Hydrogen in a hard sphere with a tetrahedral field

In atomic units and without spin, H = ½p² − 1/r + 0.006(x²z − y²z) in the continuum ball r < 6, with ψ = 0 at its wall. Enclose E, the lowest level with L_z ≡ 0 mod 2 and even parity in y. Levels are counted within that sector.

Bounds are rounded outwards (lower ones and floors down, upper ones up). Gaps come from the printed numbers.

Split off U = 0.006(x²z − y²z), which is at least −0.49896 in the ball. The rest separates, and local energies bound its first levels:
level | orbital (m) | at least | with U = −0.49896
1 | 1s | −0.4993 | −0.9983
2 | 2p (0) | −0.0556 | −0.5546
3 | 2s | 0.0127 | −0.4863
4 | 3d (0) | 0.1803 | −0.3187
5 | 3d (2) | 0.1803 | −0.3187
6 | 4f (0) | 0.4215 | −0.0775
7 | 4f (2) | 0.4215 | −0.0775
8 | 3p (0) | 0.4215 | −0.0775
9 | 3s | 0.6317 | 0.1327

Try f = (6 − r)Y(0, 0), where Y(ℓ, m) are normalized spherical harmonics with Condon–Shortley signs, taken real and going as cos mφ.
  (x²z − y²z)Y(0, 0) = r³[(2√105/105)Y(3, 2)], and ⟨r³⟩ = 270/7.
With ⟨½p²⟩ = 5/36 and ⟨1/r⟩ = 5/12, E ≤ 5/36 − 5/12 ≤ −0.2777, and the variance is 0.08875. Temple's bound E ≥ ⟨H⟩ − variance/(ρ − ⟨H⟩) needs a floor ρ under level 2 but above ⟨H⟩, and −0.5546 is too low.

To raise it, replace U by sU − 0.49896(1 − s), so that every level rises with s. A floor ρ for one level then stays valid at larger s. There, each negative root of (H − ρ)v = μ(H − ρ)²v in a basis gives a floor ρ + 1/μ for one of the levels below (Lehmann). With 308 polynomials, and each s chosen beforehand from their Ritz values:
s | floor used | new floors, from level 1 | seconds, given the matrices
0.4 | 0.1327 for level 9 | −0.7988, −0.3564, −0.2888, −0.1215, −0.1197, 0.1175, 0.1202, 0.1224 | 0.03
0.85 | 0.1175 for level 6 | −0.5744, −0.1368, −0.0716, 0.0949, 0.1027 | 0.03
1 | 0.0949 for level 4 | −0.4996, −0.0645, −0.0005 | 0.03
With ρ = −0.0645 as the floor for level 2, the single function f gives about −0.27778 − 0.08875/0.2133, so E ≥ −0.70. Three orthogonal functions, each normalized, do better:
function | row of H | row of H² | coefficient
(6 − r)Y(0, 0) | −0.2778, 0.2205, 0.0623 | 0.1659, −0.1174, 0.0309 | 10
(6 − r)(r − 3)Y(0, 0) | 0.2205, 0, 0.0824 | −0.1174, 0.3000, 0.0978 | −1
r³(6 − r)Y(3, 2) | 0.0623, 0.0824, 0.5347 | 0.0309, 0.0978, 0.6344 | −1
That mixture has ⟨H⟩ ≈ −32.7365/102 ≈ −0.3209, ⟨H²⟩ ≈ 19.45/102 ≈ 0.1907 and variance 0.0877, so −0.67 ≤ E ≤ −0.32.

Lehmann's lower bound is Temple's for the best mixture. Here it and Ritz's upper bound use polynomials in r, x, y and z that vanish at the wall, and Δ ≈ 0.435 is the distance to level 2.
degree | functions | Lehmann from −0.0645 | Ritz | gap/Δ | seconds, given the matrices
1 | 1 | −0.70 | −0.27 | 0.99 | 0.004
2 | 3 | −0.67 | −0.39 | 0.64 | 0.004
3 | 7 | −0.66 | −0.47 | 0.44 | 0.004
4 | 13 | −0.566 | −0.495 | 0.16 | 0.004
5 | 22 | −0.5081 | −0.4991 | 0.021 | 0.004
7 | 50 | −0.499634 | −0.499589 | 1.0e-4 | 0.006
9 | 95 | −0.499591422 | −0.499591343 | 1.8e-7 | 0.01
The first floor, −0.5546, is below E itself.

The best function has ⟨x²z − y²z⟩ ≈ −0.107 (f has 0), and its largest weights are 0.99964 on Y(0, 0), 3.5e-4 on Y(3, 2), 7.6e-7 on Y(4, 0), 5.4e-7 on Y(4, 4) and 3.8e-7 on Y(6, 4) (uncertified).

Scaling the applied field:
factor | steps in s | level 2's floor before | after | lower | upper
0.1 | 1 | −0.1055 | −0.0557 | −0.499281 | −0.499280
0.3 | 1 | −0.2053 | −0.0564 | −0.499306 | −0.499305
0.7 | 2 | −0.4049 | −0.0599 | −0.499430 | −0.499429
1 | 3 | −0.5546 | −0.0645 | −0.499592 | −0.499591
1.3 | 4 | −0.7043 | −0.1018 | −0.499816 | −0.499815